Ground-state energy of soft matter in 4 dimensions with the flat-topped repulsion exp(−(r/1.35)³)

Identical classical particles lie in 4 dimensions at mean density 1, with the pair energy v(r) = exp(−(r/1.35)³). They may coincide. Bound e₀, the infimum of the energy per particle e over all periodic configurations, with any cell and any number of particles in it.

Bounds are rounded outwards (lower ones down, upper ones up). Unless stated otherwise, gaps come from the printed bounds, and shares of the gap are rounded so that they add up.

Poisson summation gives, for any smooth and rapidly falling radial h,
e = [ĥ(0) − h(0)]/2 + ½ Σ n (v − h)(r) + ½ Σ m ĥ(k),
where n is the mean number of partners at distance r, m ≥ 0 is the Bragg intensity at |k| > 0 (1 for each reciprocal vector of a lattice), and transforms use exp(−2πik·x). The first term is Cohn and Kumar's bound if h ≤ v and ĥ ≥ 0. Numerically v̂(0) = 19.516, and v̂ dips to −0.18 at k = 0.68, so h = v isn't allowed. The D₄ crystal has its first Bragg shell at 1.189, and putting that at the dip would take (1.189/0.68)⁴ = 9.3 particles per site.

The best trial crystal from a wider scan, and four of its rivals, with each pair on a site costing v(0) = 1. Both v and e use the unrounded r, and e covers all shells, with the tail bounded.
crystal | per site | first three r (n) on other sites | v(r) | e, at most
D₄ | 10 | 2.115 (240), 2.991 (240), 3.663 (960) | 0.0214, 1.90×10⁻⁵, 2.1×10⁻⁹ | 7.072
D₄ | 9 | 2.06 (216), 2.913 (216), 3.568 (864) | 0.0287, 4.34×10⁻⁵, 9.7×10⁻⁹ | 7.102
D₄ | 11 | 2.166 (264), 3.063 (264), 3.751 (1056) | 0.0161, 8.48×10⁻⁶, 4.8×10⁻¹⁰ | 7.127
D₄ | 8 | 2 (192), 2.828 (192), 3.464 (768) | 0.0387, 0.000101, 4.6×10⁻⁸ | 7.227
D₄ | 12 | 2.213 (288), 3.13 (288), 3.834 (1152) | 0.0122, 3.86×10⁻⁶, 1.1×10⁻¹⁰ | 7.256

A certificate of degree 3. With x = 0.3πr² and y = πk²/0.3, the transform takes x, x², x³ times e⁻ˣ to 2 − y, 6 − 6y + y², 24 − 36y + 12y² − y³ times 0.3^(−2) e⁻ʸ. So
h = (0.9992 + 0.1925x + 0.08973x² − 0.02624x³) e⁻ˣ has
ĥ = 0.3^(−2) (1.29282 + 0.21376y − 0.22515y² + 0.02624y³) e⁻ʸ.
Interval arithmetic proves h ≤ v and ĥ ≥ 0. It's nearly tight at r = 0 (v = 1.000, h = 0.9992), r = 2.15 (v = 0.01761, h = 0.01758) and k = 0.7 (ĥ = 0.00044). With ĥ(0) = 14.365 it gives e₀ ≥ 6.68.

Higher degrees, verified in the same way, with the best of five widths. Gaps are relative to the correlation energy, 2.686, by which the upper bound undercuts the 9.758 of uncorrelated particles. The shells (uncertified) are the first with a weight over 0.001 in the relaxed optimum, the cheapest n, m ≥ 0 that obey Poisson's formula to that degree. No configuration need have them.
degree | x/πr² | r (n) | k (m) | lower bound | gap | seconds (for that width)
3 | 0.3 | 0 (8.4), 2.154 (291) | 0.703 (31.2) | 6.695 | 14% | 0.07
7 | 0.3 | 0 (8.81), 2.136 (264), 3.438 (1008) | 0.682 (26.9), 1.098 (104) | 6.923 | 5.5% | 0.1
15 | 0.3 | 0 (8.86), 2.134 (261), 3.355 (763) | 0.679 (26.5), 1.068 (77.4) | 6.949 | 4.6% | 0.2
27 | 0.5 | 0 (8.87), 2.134 (261), 3.351 (748) | 0.679 (26.4), 1.067 (75.8) | 6.950 | 4.5% | 0.3
41 | 0.8 | 0 (8.87), 2.134 (261), 3.351 (748) | 0.679 (26.4), 1.066 (75.7) | 6.950 | 4.5% | 0.6
So 6.950 ≤ e₀ ≤ 7.072.

The gap, from unrounded values, shell by shell in the best trial state:
shell | n or m | share of gap
r = 0 | 9 | under 0.1%
r = 2.115 | 240 | 2.0%
r = 2.991 | 240 | 38.0%
k = 0.669 | 24 | 6.0%
k = 0.946 | 24 | 39.4%
k = 1.158 | 96 | 6.8%
Farther shells supply 7.8%.

The last h also proves e₀ ≥ 7.45ρ − 0.5 at every density ρ. If no two particles are closer than r₀, h ≤ v is only needed beyond it, and degree 41 gives e ≥ 6.959 for r₀ = 0.05, e ≥ 6.983 for r₀ = 0.1 and e ≥ 7.111 for r₀ = 0.2. So no configuration that keeps all particles 0.2 apart can reach e₀.